Ranking 4 shapes of H₆⁵⁺

Shape I: Sites 1–6 are fixed at (0,0,0), (1,0,0), (1,0,1), (2,0,1), (2,1,1) and (3,1,1), in units of 1.1.
Shape II: Sites 1–6 are fixed at (0,0,0), (0,1,0), (1,1,0), (1,1,1), (1,2,0) and (2,1,1), in units of 1.1.
Shape III: Sites 1–6 are fixed at (0,0,1), (0,1,1), (0,2,0), (0,2,1), (1,2,1) and (2,2,1), in units of 1.1.
Shape IV: Sites 1–6 are fixed at (0,0,0), (0,0,1), (0,1,1), (0,2,1), (1,1,1) and (2,1,1), in units of 1.1.
Each site holds a proton. An electron in ℝ³ has H = −½Δ − Σ Zᵢ/rᵢ in atomic units, Zᵢ being the 6 charges and rᵢ its distances to them. How do I, II, III and IV rank by the ground energy E, and by E + U with the nuclear repulsion U?

Bounds are rounded outwards (lower ones down, upper ones up). Differences and the percentage come from the printed bounds.

First, each one's point group, its repulsion, and the upper bound from an atomic orbital exp(−Zᵢrᵢ) on the best site:
I (C₂): U = 5/1.1 + 4/√2.42 + 1/√3.63 + 2/√6.05 + 2/√7.26 + 1/√13.31 is in [9.4711, 9.4712]. Site 3 feels the potential 2/1.1 + 2/1.56 + 1/2.46 ≈ 3.51, and gives E ≤ −3.43.
II (C₁): U = 5/1.1 + 5/√2.42 + 2/√3.63 + 2/√6.05 + 1/√7.26 is in [9.9935, 9.9936]. Site 3 feels the potential 3/1.1 + 2/1.56 ≈ 4.01, and gives E ≤ −3.73.
III (Cs): U = 5/1.1 + 3/√2.42 + 2/2.2 + 4/√6.05 + 1/√9.68 is in [9.3306, 9.3307]. Site 4 feels the potential 3/1.1 + 2/2.2 ≈ 3.64, and gives E ≤ −3.46.
IV (C₁): U = 5/1.1 + 3/√2.42 + 1/√3.63 + 2/2.2 + 3/√6.05 + 1/√7.26 is in [9.4986, 9.4987]. Site 3 feels the potential 3/1.1 + 1/1.56 + 1/2.2 ≈ 3.82, and gives E ≤ −3.59.

By Lieb's monotonicity theorem, E can't fall if none of the 15 distances shrinks.
E(II) ≤ E(III): sending II's sites 1–6 to III's 1, 2, 4, 5, 3, 6 stretches R₁₃ from 1.56 to 2.2, R₁₄ from 1.91 to 2.46, R₁₆ from 2.69 to 3.11, R₃₆ from 1.56 to 2.2 and R₅₆ from 1.91 to 2.46.
E(II) ≤ E(IV): sending II's sites 1–6 to IV's 1, 2, 3, 5, 4, 6 stretches R₂₅ from 1.56 to 2.2, R₃₆ from 1.56 to 2.2 and R₅₆ from 1.91 to 2.46.

Write E = −k²/2. Relative to −½Δ + k²/2, each k/rᵢ has the eigenvalue 1/n on the nth shell of Sturmians (hydrogen orbitals with exponent k) about its site. Raising these to 1/(N+1) past shell N can only strengthen the attraction, and dropping them only weaken it, so finite matrices enclose E (Birman–Schwinger). The table has these enclosures, and how many of the 6 pairs they order.
N | I | II | III | IV | by E | by E+U | time
2 | [−4.65, −3.00] | [−4.77, −3.25] | [−4.65, −2.99] | [−4.66, −3.04] | 0 | 0 | 0.1 s
4 | [−4.22, −3.98] | [−4.46, −4.33] | [−4.23, −4.00] | [−4.28, −4.11] | 3 | 3 | 0.2 s
6 | [−4.179, −4.139] | [−4.435, −4.411] | [−4.194, −4.159] | [−4.250, −4.221] | 5 | 6 | 0.5 s
8 | [−4.173, −4.158] | [−4.431, −4.419] | [−4.189, −4.174] | [−4.245, −4.233] | 6 | 6 | 2.3 s

With the best bounds above, the differences in E are IV − II in [0.174, 0.198], III − IV in [0.044, 0.071] and I − III in [0.001, 0.031]. So II < IV < III < I. The widest enclosure is 6.1% of the least difference between II and I, 0.246. Despite a smaller U, III binds the electron better than I. The differences in E + U are IV − III in [0.096, 0.125], I − IV in [0.032, 0.060] and II − I in [0.249, 0.277]. So III < IV < I < II. IV beats I although its nuclei repel more.